Bounds on the spread of a π₁ hole in phenylborane

Phenylborane, C₆H₇B, is the planar ring C(BH₂)–CH–CH–CH–CH–CH, numbered 1 to 6 in that order, with B7 on C1. The ring atoms lie on a circle in the yz plane, with z pointing from its centre to C1 and numbers increasing from +z towards +y, and outside bonds are radial (120° angles within substituents). Its bonds, and their symmetric copies, are C1–C2 = 1.41, C2–C3 = 1.40, C3–C4 = 1.40, C1–B7 = 1.54, B–H = 1.19 and C–H = 1.09 Å. Ĥ is the Coulomb Hamiltonian of 6 π electrons (42 more are frozen) in 7 orbitals: π₁² π₂² π₃² of Hartree–Fock (RHF) in cc-pVDZ, and the 4 virtual π combinations closest to the STO-3G space. Its rounded integrals define a finite-basis problem, not the continuum one. Energies are in eV, with totals counted from E(RHF) = −255.979 Eh. The Fock levels are π₁ −13.67, π₂ −9.37 (34% on C1), π₃ −9.21 (26% each on C3 and C5), π₄ 4.17 (48% on B7), π₅ 6.45 (26% each on C2 and C6), π₆ 8.46 (39% on B7) and π₇ 12.96 (24% on C1). Percentages are uncertified weights of orbitals on atoms and, below, of vectors in excitations i → a of the RHF determinant (only the largest are listed).

ψ is the lowest of 260 ¹A₁ states (in C₂v). An electron is suddenly removed from π₁. Bound the probability F(t) that the ion is left less than t above ψ, from k Lanczos steps on the normalized hole state. Their diagonal and off-diagonal elements a_k and b_k are fixed by its first 2k energy moments (ψ comes from an untimed, verified diagonalization). Bounds are rounded outwards. Widths are taken from the printed bounds; other table entries, intermediate steps and diagnostics use unrounded values.

The π₁ spin orbital has occupation 0.9829, and its hole spreads over 250 ²B₁ states with mean a₁ = 14.003, against Koopmans' 13.67. The variance, b₁² = 2.900², is 40% π₂ π₃ → π₅, 13% π₃² → π₄ and 12% π₂² → π₄. By Cantelli, F(10) ≤ 2.900²/(2.900² + 4.003²) ≈ 0.345 and F(22) ≥ 7.997²/(2.900² + 7.997²) ≈ 0.883.

With a₂ = 20.207 and b₂ = 5.963, the orthonormal polynomials at t = 16 are p₁ = 1.997/2.900 = 0.6886 and p₂ = (−4.207×0.6886 − 2.900)/5.963 = −0.9722. So a line at 16 can hold at most 1/(1 + 0.6886² + 0.9722²) ≈ 0.414. It does so when the Lanczos matrix is extended to 3×3 with the diagonal element 16 − 5.963×0.6886/(−0.9722) ≈ 20.2, which gives the rounded weights 0.5591 at 11.9, 0.4133 at 16 and 0.0275 at 26.5. By the Chebyshev–Markov–Stieltjes inequalities, its weight below t, without and with that line, encloses the true one: F(16) is in [0.559, 0.973]. No gap is needed.

The chain goes on with (a, b) = (30.0, 6.3), (39.9, 10.6), …, and 32 steps take 5 ms. The table bounds F(t), and its last row the most that any cell of a fine partition of the energy axis can hold:
t | k = 1 | k = 2 | k = 4 | k = 8 | k = 16 | k = 32
10 | [0, 0.345] | [0, 0.156] | [0, 0.006] | [0, 0.001] | [0, 0.001] | [0, 0.001]
12 | [0, 0.678] | [0, 0.591] | [0, 0.231] | [0, 0.009] | [0, 0.001] | [0, 0.001]
13 | [0, 0.894] | [0, 0.890] | [0.437, 0.778] | [0.740, 0.757] | [0.753, 0.756] | [0.754, 0.755]
14 | [0, 1] | [0.135, 0.945] | [0.685, 0.785] | [0.752, 0.758] | [0.754, 0.756] | [0.754, 0.755]
15 | [0.105, 1] | [0.385, 0.961] | [0.724, 0.796] | [0.753, 0.759] | [0.754, 0.756] | [0.754, 0.755]
16 | [0.321, 1] | [0.559, 0.973] | [0.738, 0.819] | [0.754, 0.764] | [0.754, 0.759] | [0.756, 0.757]
18 | [0.655, 1] | [0.733, 0.991] | [0.751, 0.969] | [0.754, 0.934] | [0.755, 0.885] | [0.758, 0.759]
22 | [0.883, 1] | [0.885, 1] | [0.971, 0.996] | [0.981, 0.994] | [0.984, 0.992] | [0.986, 0.989]
any one line | ≤ 1 | ≤ 0.92 | ≤ 0.77 | ≤ 0.76 | ≤ 0.76 | ≤ 0.76

Diagonalization (uncertified) finds the main lines 0.75 at 12.47 (73% π₁ hole), 0.22 at 18.24 (31% π₂ π₃ → π₅) and 0.0093 at 19.82 (14% π₃² → π₇). By k = 32, at least 24% of the π₁ hole is provably outside its strongest line.

For each hole, the same bounds on F at a window's two ends bound the weight in it:
hole | occupation | a₁ | b₁ | k | heaviest Ritz line | window | weight in it
π₁ | 0.983 | 14.00 | 2.90 | 32 | 0.755 at 12.47 | 10 to 14 | [0.754, 0.755]
π₂ | 0.963 | 10.04 | 2.92 | 32 | 0.949 at 9.39 | 7 to 11 | [0.948, 0.949]
π₃ | 0.962 | 9.92 | 2.91 | 32 | 0.945 at 9.24 | 7 to 11 | [0.944, 0.945]